Lower bounds from smaller clusters, for charges (−1, +3, −1, −1) of masses (2, 1.5, 1.5, 1)

Four point charges move in continuous three-dimensional space, with H = Σ pᵢ²/2mᵢ + Σᵢ<ⱼ qᵢqⱼ/rᵢⱼ and ħ = 1. Particles 1 to 4 have charges −1, +3, −1, −1 and masses 2, 1.5, 1.5, 1. E is the bottom of the spectrum, at zero total momentum. Labels such as 12 name groups of particles. Bound E by splitting H.

Bounds are rounded outwards (lower ones down, upper ones up). Gaps, and percentages of them, come from the printed numbers.

If H is split into pieces, E is at least the sum of their ground energies. An attraction −g/r with kinetic energy νk²/2, where the momentum k is conjugate to the separation, has the ground energy −g²/(2ν). An isolated pair has ν = 1/mᵢ + 1/mⱼ:
attracting pairs | g | ν | energy alone
12 | 3 | 7/6 | −27/7
23 | 3 | 4/3 | −3.375
24 | 3 | 5/3 | −2.7

Drop the repulsions (13, 14, 34) and divide each particle's kinetic energy equally among its attractions. Rounded down, the pairs get ν₁₂ = 13/18; ν₂₃ = 8/9; ν₂₄ = 11/9, so E ≥ −½[9/(13/18) + 9/(8/9) + 9/(11/9)] ≥ −14.976. Better, particle 2 gives 0.62 to 12 and 0.38 to 23. Then ν₁₂ = 0.9133; ν₂₃ = 0.92; ν₂₄ = 1, and E ≥ −½[9/0.9133 + 9/0.92 + 9/1] ≥ −14.319.

At zero total momentum p₁ can be eliminated, and any combination Σcₙpₙ with cⱼ − cᵢ = 1 (and c₁ = 0) is conjugate to the separation of i and j. A semidefinite program picks
k₁₂ = p₂ + 0.685p₃ + 0.673p₄, ν₁₂ = 1.052
k₂₃ = −0.248p₂ + 0.752p₃ + 0.013p₄, ν₂₃ = 1.186
k₂₄ = −0.167p₂ + 0.002p₃ + 0.833p₄, ν₂₄ = 1.472
To three decimals, Σνk² is 1.166p₂² + 1.164p₃² + 1.498p₄² + 0.998p₂·p₃ + 0.999p₂·p₄ + 0.998p₃·p₄, and twice the kinetic energy is 1.167p₂² + 1.167p₃² + 1.5p₄² + p₂·p₃ + p₂·p₄ + p₃·p₄. Unrounded, the latter minus the former is positive semidefinite. So E ≥ −½[9/1.052 + 9/1.186 + 9/1.472] ≥ −11.129.

A triple can also keep part of a repulsion. Each takes a positive part of the kinetic form, which fixes its three ν (rounded here, with their shares of the isolated values; the rest of each is spent in triples that lack that pair). Its energy is at least inf (hφ)/φ for its Hamiltonian h and any φ > 0 (Barta). Here log φ is a polynomial of 255 terms in compactified distances, and Bernstein expansions verify the infimum. With optimized shares:
123: potential −1.71/r₁₂ − 1.71/r₂₃ + 1/r₁₃, with ν₁₂ = 0.6498 (56%), ν₂₃ = 0.7253 (54%), ν₁₃ = 0.4719 (40%). Its pair 12 alone would have −2.250, and the triple is above −3.0305.
124: potential −1.29/r₁₂ − 1.53/r₂₄ + 1/r₁₄, with ν₁₂ = 0.4977 (43%), ν₂₄ = 0.8102 (49%), ν₁₄ = 0.5387 (36%). Its pair 12 alone would have −1.672, and the triple is above −2.0367.
234: potential −1.29/r₂₃ − 1.47/r₂₄ + 1/r₃₄, with ν₂₃ = 0.5799 (43%), ν₂₄ = 0.8001 (48%), ν₃₄ = 0.6191 (37%). Its pair 23 alone would have −1.435, and the triple is above −1.7708.
So E ≥ −3.0305 − 2.0367 − 1.7708 ≥ −6.838.

From above, 200 correlated Gaussians give E ≤ −6.700, in ball arithmetic. Relative to that energy:
pieces | E ≥ | gap | seconds
pairs, equal shares | −14.976 | 124% | –
pairs, tuned shares | −14.319 | 114% | –
pairs, mixed momenta | −11.129 | 66% | 0.03
triples | −6.838 | 2.1% | 49
Thus −6.838 ≤ E ≤ −6.700, from the row for triples. Triples close 97% of the gap that pairs leave.

The rest is uncertified. The triples' own trial energies add up to −6.818, so up to about 14% of their gap comes from bounding them, and the rest from the splitting. With the repulsions dropped, the best triples would give about −11.0. In the Gaussian state the repulsion is 1.37 (13), 1.00 (14) and 0.915 (34), or 74% of the pairs' gap of 4.429. Each triple's mean in that state exceeds its bound. The last column is the loss, relative to |E|, of the best splitting without that triple and its copies.
triple | mean | excess, over all copies | loss without it
123 | −2.9848 | 0.0457 | 24%
124 | −1.9902 | 0.0465 | 18%
234 | −1.7251 | 0.0457 | 16%

The relaxations' optimal ⟨1/r⟩, beside the Gaussian state's:
pairs | coupling | pairs' optimum | triples' optimum | Gaussians
12 | −3 | 2.85 | 2.4 | 2.37
13 | +1 | dropped | 1.3 | 1.37
14 | +1 | dropped | 0.96 | 1.00
23 | −3 | 2.53 | 1.9 | 1.94
24 | −3 | 2.04 | 1.3 | 1.26
34 | +1 | dropped | 0.87 | 0.915